Casimir inequalities for the spin-1 Heisenberg zigzag ladder with unequal legs

Each cell n ∈ ℤ has spins aₙ and bₙ of length 1 (ħ = 1), and

H = Σₙ [4 (aₙ·bₙ + bₙ·aₙ₊₁) + 2 aₙ·aₙ₊₁ + bₙ·bₙ₊₁].

Bound the ground-state energy per cell, e, in exact rationals by adding angular momenta.

Bounds and percentage ranges are rounded outwards (lower ends down, upper ends up), but a fraction's decimal after ≈ is rounded to the nearest. The gap and percentages come from the printed bounds.

Averaged over n, let x = ⟨aₙ·bₙ + bₙ·aₙ₊₁⟩/2, y = ⟨aₙ·aₙ₊₁⟩ and z = ⟨bₙ·bₙ₊₁⟩, so that e = 8x + 2y + z. A block here is two groups of spins, with one coupling inside each and one between them. The pairs in a group of total length A add up to [A(A + 1) − Σs(s + 1)]/2, and groups of lengths A ≥ B have a scalar product in [−B(A + 1), AB]. A block's lowest level, averaged over its images under the lattice's symmetries, is a linear inequality on the means, and a linear program combines these.

Single bonds give x ≥ −2, y ≥ −2 and z ≥ −2, so e ≥ −16 − 4 − 2 = −22.

Blocks of three spins:
- (a₁ + b₁ + a₂)² ≥ 0 puts its three pairs' sum at or above (0 − 3×2)/2, so 2x + y ≥ −3 (the last optimum had −6).
- With a₁ + a₂ of length 0, 1 or 2, 2 b₁·(a₁ + a₂) + a₁·a₂ is at least 0 − 2 = −2, −4 − 1 = −5 or −6 + 1 = −5, so 4x + y ≥ −5 (was −10).
- (b₁ + a₂ + b₂)² ≥ 0 puts its three pairs' sum at or above (0 − 3×2)/2, so 2x + z ≥ −3 (was −6).
Then e = (2x + y) + (4x + y) + (2x + z) ≥ −3 − 5 − 3 = −11. An optimal point is x = −1, y = −1, z = −1.

Blocks of four spins:
- With b₁ + a₂ of length 0, 1 or 2, (a₁ + b₂)·(b₁ + a₂) + 3 b₁·a₂ is at least 0 − 6 = −6, −3 − 3 = −6 or −6 + 3 = −3, so 5x + y + z ≥ −6 (was −7).
- With b₁ + a₂ of length 0, 1 or 2, 2 (a₁ + b₂)·(b₁ + a₂) + 3 b₁·a₂ is at least 0 − 6 = −6, −6 − 3 = −9 or −12 + 3 = −9, so 7x + 2y + 2z ≥ −9 (was −11).
Then e = (4x + y) + (1/3)(5x + y + z) + (1/3)(7x + 2y + 2z) ≥ −5 − 2 − 3 = −10. An optimal point is x = −1, y = −1, z = 0. Such blocks of five or six gain nothing in x, y and z alone.

Bring in the uncoupled p = ⟨aₙ·bₙ₊₁ + bₙ·aₙ₊₂⟩/2 and q = ⟨aₙ·aₙ₊₂⟩, which must cancel in the end:
- With a₁ + b₁ + b₂ + a₃ of length 0, 1, 2, 3 or 4, 2 a₂·(a₁ + b₁ + b₂ + a₃) + a₁·b₁ + a₁·b₂ + a₁·a₃ + b₁·b₂ + b₁·a₃ + b₂·a₃ is at least −4, −7, −7, −6 or −4, so 6x + 4y + z + 2p + q ≥ −7.
- With a₁ + b₁ and b₂ + a₃ of lengths (0, 0), (0, 1), (0, 2), (1, 0), (1, 1), (1, 2), (2, 0), (2, 1) or (2, 2), −3 (a₁ + b₁)·(b₂ + a₃) + a₁·b₁ + 3 b₂·a₃ is at least −8, −5, 1, −7, −7, −4, −5, −8 or −8, so 4x − 3z − 6p − 3q ≥ −8.
Then e = (7/13)(4x + y) + (5x + y + z) + (3/26)(6x + 4y + z + 2p + q) + (1/26)(4x − 3z − 6p − 3q) ≥ −35/13 − 6 − 21/26 − 4/13 = −255/26 ≈ −9.8077. An optimal point is x = −31/26, y = −3/13, z = 5/26, p = 11/26, q = 1/26.

All two-group blocks of up to six among seven consecutive spins (ordered a₁, b₁, a₂, …), with 9 unknowns, stay at −255/26. The uncoupled p and q were picked with hindsight, by trying subsets of the means in this program's certificate.

From above, take products of blocks in which two groups at full length are coupled to their least total spin. The projection theorem gives the moments, and a bond between blocks has their product. Periods of 1, 2, 3 and 4 cells were searched.
- Single spins, repeated every cell: point a₁ up and b₁ down. Then x = −1, y = 1 and z = 1, so e ≤ −5.
- Pairs, repeated every cell: couple a₁ with b₁ to a singlet, so that ⟨a₁·b₁⟩ = −2. Then x = (−2 + 0)/2 = −1, y = 0 and z = 0, so e ≤ −8.
- Up to four spins: nothing lower was found.

Numerically, locally translation-invariant density matrices on 7 spins certify e ≥ −9.3893 (1 s for the best cluster tried), and a matrix-product state of bond dimension 32 certifies e ≤ −9.3819 (0.6 s). The gap between the rational bounds −255/26 and −8 is 1.81, about 19% of |e| ≈ 9.3819. By the numerical bounds, the rational lower bound's own error is 23 to 24% of that gap.

The matrix-product state has x = −1.3158, y = 0.3730, z = 0.3984, p = −0.0434 and q = −0.0504 (uncertified). Its excess over −255/26 is the sum of each inequality's slack times its multiplier:

inequality | slack | multiplier | product
4x + y ≥ −5 | 0.1098 | 7/13 | 0.0591
5x + y + z ≥ −6 | 0.1924 | 1 | 0.1924
6x + 4y + z + 2p + q ≥ −7 | 0.8584 | 3/26 | 0.0990
4x − 3z − 6p − 3q ≥ −8 | 1.9532 | 1/26 | 0.0751

These products, from the rounded means, add up to 0.4256.

With coupling J on the z bonds, e = 8x + 2y + Jz. Keep to coupled pairs. Other blocks then matter too:
- With b₁ + b₂ of length 0, 1 or 2, a₂·(b₁ + b₂) + 2 b₁·b₂ is at least 0 − 4 = −4, −2 − 2 = −4 or −3 + 2 = −1, so x + z ≥ −2.
- b₂·(b₁ + b₃) ≥ −1×(2 + 1), so z ≥ −3/2.

J | optimal x, y, z | e ≥
0 to 2 | −1, −1, 0 | −10
2 to 3 | −1, 0, −1 | −8 − J
3 to 16 | −1/2, −5/4, −3/2 | −13/2 − (3/2)J